Completing the square for H₅⁴⁺ as a pentagon

Nuclei 1–5, each of charge 1, are fixed in order around a regular pentagon of side 1 about the origin of the xy plane, with 1 on the x axis. An electron in ℝ³, at distances r₁, …, r₅ from them, has H = −½Δ − 1/r₁ − … − 1/r₅ in atomic units. We bound its ground energy E from below by an inequality that holds point by point.

Bounds are rounded outwards (lower ones down, upper ones up). Gaps, and the percentages of them closed, come from the printed numbers.

For any real vector field F, ‖∇ψ + Fψ‖² ≥ 0 shows that E is at least the infimum of W = V + ½div F − ½|F|², V being H's potential. With unit vectors uᵢ pointing away from the nuclei, div uᵢ = 2/rᵢ. So F = u₁ + u₂ + u₃ + u₄ + u₅ cancels V exactly, but reaches |F| = 5 far away and proves only E ≥ −12.5.

The point group D₅h makes all 5 sites equivalent. The distances are
site | to 1 | to 2 | to 3 | to 4 | to 5
1 | 0 | 1 | 1.62 | 1.62 | 1

Keep those cusps but let F = Σ fᵢuᵢ weaken with tᵢ = rᵢ/(rᵢ + 1). Then V + ½div F = Σ [(fᵢ − Zᵢ)/rᵢ + ½uᵢ·∇fᵢ], Zᵢ being the charges. Tuning the coefficients, and then searching among round ones nearby, gives
f₁ = 1 − 1.4t₁ − 2.5t₁² + 1.6t₁(t₂+t₅) + 0.1t₁(t₃+t₄),
and the others by symmetry. Far away every t is 1, so Σ fᵢ = 5×0.5 = 2.5 and W = −3.125. At some nearer points, in floating point, with W from the two rounded columns before it:
point | all tᵢ | all fᵢ | V + ½div F | ½F² | W
centroid | 0.46 0.46 0.46 0.46 0.46 | 0.55 0.55 0.55 0.55 0.55 | −3.946 | 0.000 | −3.946
midway 1–2 | 0.33 0.33 0.56 0.61 0.56 | 0.77 0.77 0.34 0.35 0.34 | −3.485 | 0.371 | −3.856
midway 1–3 | 0.45 0.37 0.45 0.52 0.52 | 0.55 0.71 0.55 0.45 0.45 | −3.919 | 0.003 | −3.922
1 beyond 1, seen from the centroid | 0.50 0.64 0.72 0.72 0.64 | 0.77 0.42 0.34 0.34 0.42 | −1.478 | 2.394 | −3.872
At a nucleus W stays finite, but can depend on the direction of approach: −3.46 ± 0.34 at 1. The lowest value that a search finds is −4.254, at the distances 1.1, 1.4, 1.4, 1.0, 0.75 from the nuclei. Points prove nothing between them, so interval arithmetic covers space, up to symmetry, with about 30000 boxes, and proves W ≥ −4.26 in all of them and beyond. Hence E ≥ −4.26.

W is concave in the coefficients, so tuning them is a convex problem. The proved floors below come from unrounded coefficients, tuned with a penalty on their size and a margin far away to spare boxes; the last column is the optimum without those, on sample points and uncertified. If ten million boxes give no proof, the penalty is raised, and the table counts only the last try. Gaps are measured from the top of −4.06149 ≤ E ≤ −4.06081, which 20 Sturmian shells give in 0.8 s.
terms in fᵢ | coefficients | E ≥ | gap/(−E) | boxes | time | optimum
tᵢ | 1 | −6.34 | 56% | 900 | 90 ms | −6.31
up to tᵢ² | 2 | −5.39 | 33% | 2000 | 0.1 s | −5.33
up to tᵢ⁴ | 4 | −4.7 | 16% | 10000 | 0.3 s | −4.69
up to tᵢ², tᵢtⱼ | 4 | −4.23 | 4.2% | 50000 | 0.4 s | −4.21
up to tᵢ³, tᵢtⱼ | 5 | −4.106 | 1.1% | 900000 | 3.0 s | −4.105
up to tᵢ⁴, tᵢtⱼ, tᵢ²tⱼ, tᵢtⱼ² | 10 | −4.077 | 0.40% | 2000000 | 8.1 s | −4.076

From the optimum −5.33, two more powers of tᵢ close 50% of the gap, and the products tᵢtⱼ instead close 88%. Leaving out one product and its symmetric partners lowers the optimum −4.21 to −4.32 for t₁t₂ (1 apart), but widens the fourth row's optimal gap by under a fifth for t₁t₃ (1.62 apart).